7 to 55 fermions held together by a linear potential

N identical fermions move in the three-dimensional continuum at zero total momentum, with H = Σpᵢ²/2m + Σv(rᵢⱼ) over all pairs and v(r) = r. Units are ħ = m = 1. They have four spin states. Bound the bottom E of the spectrum when these hold 2 + 2 + 2 + 1, 8 + 8 + 8 + 7 or 14 + 14 + 14 + 13 particles.

Bounds are rounded outwards (lower ones down, upper ones up), with each boson energy in the summary rounded up. Gaps come from the printed numbers.

Pairs. At zero total momentum H is the sum over pairs of ap² + v with a = 2/N (Hall–Post), so an even pair is above that operator's lowest even level, and an odd pair above its lowest odd one. Even pairs outnumber odd ones by at most Σ(column − row) over the Young diagram whose columns are the spin populations.
Stars. H is also half the sum, over each choice of a central particle, of the others moving independently around it in ap² + v with a = 1/(N − 1) (Lévy-Leblond). They must fill its levels by Pauli's rule. Let Fₙ be the sum of the lowest n states; labels such as 1p count the levels within a partial wave. A spin state with n particles then contributes [(N − n)Fₙ + nFₙ₋₁]/2.
Upper bounds come from determinants of oscillator orbitals, the lowest being exp(−r²/2s), filled in the order x, y, z, xx, xy, xz, yy, …. With Q quanta, their internal kinetic energy is (Q + (3/2)(N − 1))/2s, and their potential energy is a sum of Talmi integrals Iₖ, the means of v in the densities r²ᵏ exp(−r²/2s). As v is concave in r², any tangent α + λr² lies above it, and that solvable problem bounds E from the same side (envelope theory).

N = 2 + 2 + 2 + 1. At a = 2/7 the even and odd levels are at least 1.539 and 2.213. The diagram gives 6, so on average at least 7.5 of the 21 pairs are odd, and E ≥ 13.5 × 1.539 + 7.5 × 2.213 ≥ 37.37. At a = 1/6 the lowest states are at or above 1.286 (1s) and 1.849 (1p ×3), so E ≥ 7.5 F₂ + 6 F₁ = 7.5 × 3.135 + 6 × 1.286 ≥ 31.22. The determinant has Q = 3 and ⟨H⟩ = 6/s + (51/4)I₀ + 6I₁ + (9/4)I₂. At s = 0.457, I₀, I₁, … ≈ 1.079, 1.438, 1.726, so ⟨H⟩ ≈ 13.13 + 26.27 and E ≤ 39.40. The tangent at r = 1.32 has α ≈ 0.6600 and λ ≈ 0.3788, so E ≤ 21α + 12√(14λ) ≤ 41.50.

N = 8 + 8 + 8 + 7. At a = 2/31 the even and odd levels are at least 0.937 and 1.348. The diagram gives −60, so on average at least 262.5 of the 465 pairs are odd, and E ≥ 202.5 × 0.937 + 262.5 × 1.348 ≥ 543.5. At a = 1/30 the lowest states are at or above 0.752 (1s), 1.081 (1p ×3), 1.315 (2s) and 1.367 (1d ×5), so E ≥ 34.5 F₈ + 24 F₇ + 3.5 F₆ = 34.5 × 9.411 + 24 × 8.044 + 3.5 × 6.677 ≥ 541.1. The determinant has Q = 42 and ⟨H⟩ = 43.5/s + (3921/32)I₀ + (3035/16)I₁ + (307/8)I₂ + (1169/16)I₃ + (1323/32)I₄. At s = 0.191, I₀, I₁, … ≈ 0.69741, 0.92988, 1.1159, 1.2753, 1.4170, so ⟨H⟩ ≈ 227.75 + 456.42 and E ≤ 684.2. The tangent at r = 1.03 has α ≈ 0.5150 and λ ≈ 0.4854, so E ≤ 465α + 87√(62λ) ≤ 716.8.

N = 14 + 14 + 14 + 13. At a = 2/55 the even and odd levels are at least 0.774 and 1.113. The diagram gives −270, so on average at least 877.5 of the 1485 pairs are odd, and E ≥ 607.5 × 0.774 + 877.5 × 1.113 ≥ 1446. At a = 1/54 the lowest states are at or above 0.618 (1s), 0.889 (1p ×3), 1.081 (2s), 1.123 (1d ×5), 1.292 (2p ×3) and 1.336 (1f ×7), so E ≥ 61.5 F₁₄ + 42 F₁₃ + 6.5 F₁₂ = 61.5 × 15.193 + 42 × 13.857 + 6.5 × 12.565 ≥ 1598. The determinant has Q = 105 and ⟨H⟩ ≈ 93/s + 3634 √s. At s = 0.138, ⟨H⟩ ≈ 674 + 1350 and E ≤ 2024. The tangent at r = 0.951 has α ≈ 0.4755 and λ ≈ 0.5258, so E ≤ 1485α + 186√(110λ) ≤ 2121.

Summary. The first bound puts every pair in the even level. The gap is between the best lower bound and the upper one, relative to the trial state's kinetic energy.
N | no Pauli rule | parity | stars | upper bound | gap
2 + 2 + 2 + 1 | 32.31 | 37.37 | 31.22 | 39.40 | 15% (parity)
8 + 8 + 8 + 7 | 435.7 | 543.5 | 541.1 | 684.2 | 62% (parity)
14 + 14 + 14 + 13 | 1149 | 1446 | 1598 | 2024 | 63% (stars)
Subtracting the energy of a Gaussian state of as many bosons proves that antisymmetry costs at least 37.37 − 32.44 = 4.93 for N = 7, 543.5 − 437.3 = 106.2 for N = 31 and 1598 − 1154 = 444 for N = 55.